Seven s and d bosons between the U(5), O(6) and SU(3) limits: the lowest L = 0 level

In the interacting boson model of a nucleus, seven bosons occupy one s and five d states. With n_d the number of d bosons, d̃_m = (−1)^m d_(−m) and T_k = [d† × d̃] coupled to rank k,
H = 35 n_d − Q·Q, Q = d†s + s†d̃ − 0.6 (√7/2) T₂,
in units of the quadrupole strength. Bound E, the lowest energy with angular momentum L = 0.

After allowing for any numerical error, bounds are rounded outwards (lower ones down, upper ones up), and gaps come from the printed numbers. In the pair matrices, diagonal elements are rounded down, and the others away from zero.

Q = 0.4 Q′ + 0.6 Q″ mixes generators of O(6) and SU(3), so Q·Q = 0.4 Q′·Q′ + 0.6 Q″·Q″ − 0.42 T₂·T₂. In the labels σ of O(6) and τ of O(5), Q′·Q′ = σ(σ + 4) − τ(τ + 3), while Q″·Q″ = C/2 − 3L(L + 1)/8 with the SU(3) Casimir C = λ² + μ² + λμ + 3λ + 3μ, and T₂·T₂ = [4n_d(n_d + 5) − 4τ(τ + 3) + L(L + 1)]/14. So at L = 0, H = f − 0.4 σ(σ + 4) − 0.3 C, with f = 35.6 n_d + 0.12 n_d² + 0.28 τ(τ + 3), and E is at least the sum of the parts' minima. This L allows τ = 0, 3, 6 with n_d = τ, τ + 2, …, and f is least at n_d = 0, τ = 0. With σ ≤ 7 and C ≤ 14·17 (at λ = 14, μ = 0), E ≥ 0 − 30.8 − 71.4 ≥ −102.20. The first two parts both conserve τ, and together are tridiagonal in n_d, since σ(σ + 4) = 7·11 − P†P with P = d̃·d̃ − s². At τ = 0 the diagonal is (−14, 52.88, 127.12, 208.72) and the off-diagonal −0.4·(√420, √560, √324), with no eigenvalue below −15.00. Next, τ = 3 has none below 86.38 and τ = 6 none below 202.24. So E ≥ −15.00 − 71.4 ≥ −86.40.

H is also a sum over 21 pairs, once one-body terms are shared among 6 partners. On the pair states (s², d²) of spin 0, (sd, d²) of spin 2 and d² of spin 4, the pair Hamiltonian, rounded so that its lowest eigenvalues can only fall, is [−1.6667, −4.4722; −4.4722, 9.8633], [2.7283, 2.245; 2.245, 11.3933] and 10.7633, with lowest eigenvalues ≥ −3.198, 2.1811 and 10.7633. So E ≥ 21·(−3.198) ≥ −67.16. Fixing ⟨L·L⟩ = 0 gives −51.46. That optimum is no state, since its unrounded moments give ⟨T₃·T₃⟩ ≈ −1.0.

Squares of one-body operators can't be negative, so they can be subtracted from H first, as can any multiple of L·L, which vanishes in this sector. The best choice, rounded, is O₁†·O₁ + 1.1741 L·L, with O₁ = −0.348 d†s + 1.656 s†d̃ + 0.294 (√7/2) T₂. The pair matrices become [−1.8686, −1.8949; −1.8949, 20.3372], [−1.8924, 1.5256; 1.5256, 15.19] and −2.0287, with lowest eigenvalues ≥ −2.0292, −2.0276 and −2.0287. So E ≥ 21·(−2.0292) ≥ −42.62. Unrounded, the bound is −42.61. Reoptimized, it falls to −46.36 without the squares of rank 2, while any other one kind can be left out to these digits.

The lowest L = 0 states of the three symmetry limits, and diagonalization (72 states), give upper bounds. The relaxations' moments are uncertified.
source | bound on E | ⟨n_d⟩ | ⟨n_d²⟩ | ⟨Q·Q⟩
U(5) vibrator | ≤ −34.99 | 0 | 0 | 35.00
O(6) γ-soft rotor | ≤ 10.90 | 2.63 | 9.00 | 80.98
SU(3) rotor | ≤ 58.34 | 4.31 | 20.36 | 92.43
diagonalization | ≤ −42.42 | 0.26 | 0.56 | 51.39
with squares (40 ms) | ≥ −42.61 | 0.27 | 0.60 | 52.19
pairs and L·L (20 ms) | ≥ −51.46 | 0.40 | 2.83 | 65.62
So −42.61 ≤ E ≤ −42.42, with the lower bound from the unrounded squares, which aren't printed. Relative to the quadrupole energy 51.39, the gaps are 116% for the separate Casimirs, 86% for the tridiagonal bound, 18% for pairs with ⟨L·L⟩ fixed and 0.37% with squares.

Two lower bounds and the upper bound, for even L up to 8:
L | tridiagonal | with squares | E ≤
0 | −86.40 | −42.61 | −42.42
2 | −52.78 | −35.53 | −16.75
4 | −15.40 | −18.87 | 13.26
6 | 25.69 | 7.37 | 47.65
8 | 70.41 | 44.51 | 86.29
E(2) − E(0) lies between 6.89 and 25.86, and the ratio [E(4) − E(0)]/[E(2) − E(0)] between 1.05 and 8.09.